Shifting the density of three strictly correlated dipoles on 8 sites of a triangular lattice

A finite lattice model has three dipoles, at most one per site. Along two unit vectors at 60°, the sites are A (3,0), B (0,1), C (2,1), D (0,2), E (1,2), F (2,2), G (0,3), H (1,3):

       A
  B   C
   D E F
    G H

The dipolar pair energy 216/r³ is rounded to w = 216, 42, 27, 12, 8 at squared distances r² = 1, 3, 4, 7, 9. For 0 ≤ x ≤ 0.6 the mean occupations are ρ = A 0.4, B 0.4, C 0.5, D x, E 0.6 − x, F 0.1 + x, G 0.6 − x, H 0.4. A plan is a mixture of configurations (lists of occupied sites) with these means, and V(x) is the least mean repulsion of any plan.

The pair energies are
   B   C   D   E   F   G   H
A 12 216  12  27  42   8  12
B     27 216  42  12  27  12
C         42 216 216  27  42
D            216  27 216  42
E                216 216 216
F                     42 216
G                        216

Lower bounds. For a potential u on the sites, let c be the least of repulsion minus summed u over the 56 configurations. Averaging over a plan gives V(x) ≥ c + Σ u_i ρ_i(x), a line of slope u_D + u_F − u_E − u_G. Each u below is optimal at the stated x, and a configuration that attains c is in brackets.
1. At x = 0, u = (0, 4, 208, 49, 386, 212, 197, 201) has c = 251 − 583 = −332 (AEG) and Σuρ = 557 − 322x, so V ≥ 225 − 322x.
2. At x = 0.6, u = (0, 0, 204, 45, 234, 363, 45, 204) has c = 81 − 408 = −327 (ADF) and Σuρ = 387.3 + 129x, so V ≥ 60.3 + 129x.
3. Lines 1 and 2 cross at x ≈ 0.37, where u = (15, 0, 208, 45, 249, 204, 56, 56) has c = 81 − 264 = −183 (ABE) and Σuρ = 335.8 − 56x, so V ≥ 152.8 − 56x.
4. Lines 1 and 3 cross at x ≈ 0.27, where u = (15, 0, 208, 45, 363, 204, 170, 170) has c = 81 − 378 = −297 (ABE) and Σuρ = 518.2 − 284x, so V ≥ 221.2 − 284x.

Upper bounds. At both ends, and wherever the highest line changes, a plan attains it:
x = 0: 0.3 AEG + 0.3 BCH + 0.2 CEG + 0.1 AEH + 0.1 BFG costs 0.3·251 + 0.3·81 + 0.2·459 + 0.1·255 + 0.1·81 = 225.
Lines 1 and 4, x = 3.8/38 = 0.1: 0.4 AEG + 0.3 BCH + 0.1 BEF + 0.1 CDH + 0.1 CFG costs 0.4·251 + 0.3·81 + 0.1·270 + 0.1·126 + 0.1·285 = 192.8.
Lines 4 and 3, x = 68.4/228 = 0.3: 0.3 CDH + 0.2 ABE + 0.2 AFG + 0.1 BCH + 0.1 BEF + 0.1 CFG costs 0.3·126 + 0.2·81 + 0.2·92 + 0.1·81 + 0.1·270 + 0.1·285 = 136.
Lines 3 and 2, x = 92.5/185 = 0.5: 0.4 ADF + 0.3 BCH + 0.1 BEF + 0.1 CDH + 0.1 CFG costs 0.4·81 + 0.3·81 + 0.1·270 + 0.1·126 + 0.1·285 = 124.8.
x = 0.6: 0.4 ADF + 0.3 BCH + 0.2 CDF + 0.1 BFH costs 0.4·81 + 0.3·81 + 0.2·285 + 0.1·240 = 137.7.
Mixing neighbouring plans attains it in between, so V is exact throughout. Its greatest sag below its end-to-end chord is 45.35, and relative to that the largest gap was 55% with 2 lines and 14% with 3.

At a kink two potentials are optimal, so their difference stops a combination of counts n from fluctuating:
x | slope | in every optimal plan
0.1 | −322 → −284 | 19n(A) + 4n(C) − 4n(F) − 19n(E) − 23n(G) − 27n(H) = −23, and also n(CE) = 1
0.3 | −284 → −56 | n(EGH) = 1
0.5 | −56 → 129 | 174n(F) + 163n(H) + 15n(BD) + 11n(C) + 4n(G) = 189, and also n(FH) = 1
For any bias b between −284 and −56, V(x) − bx is least at x = 0.3.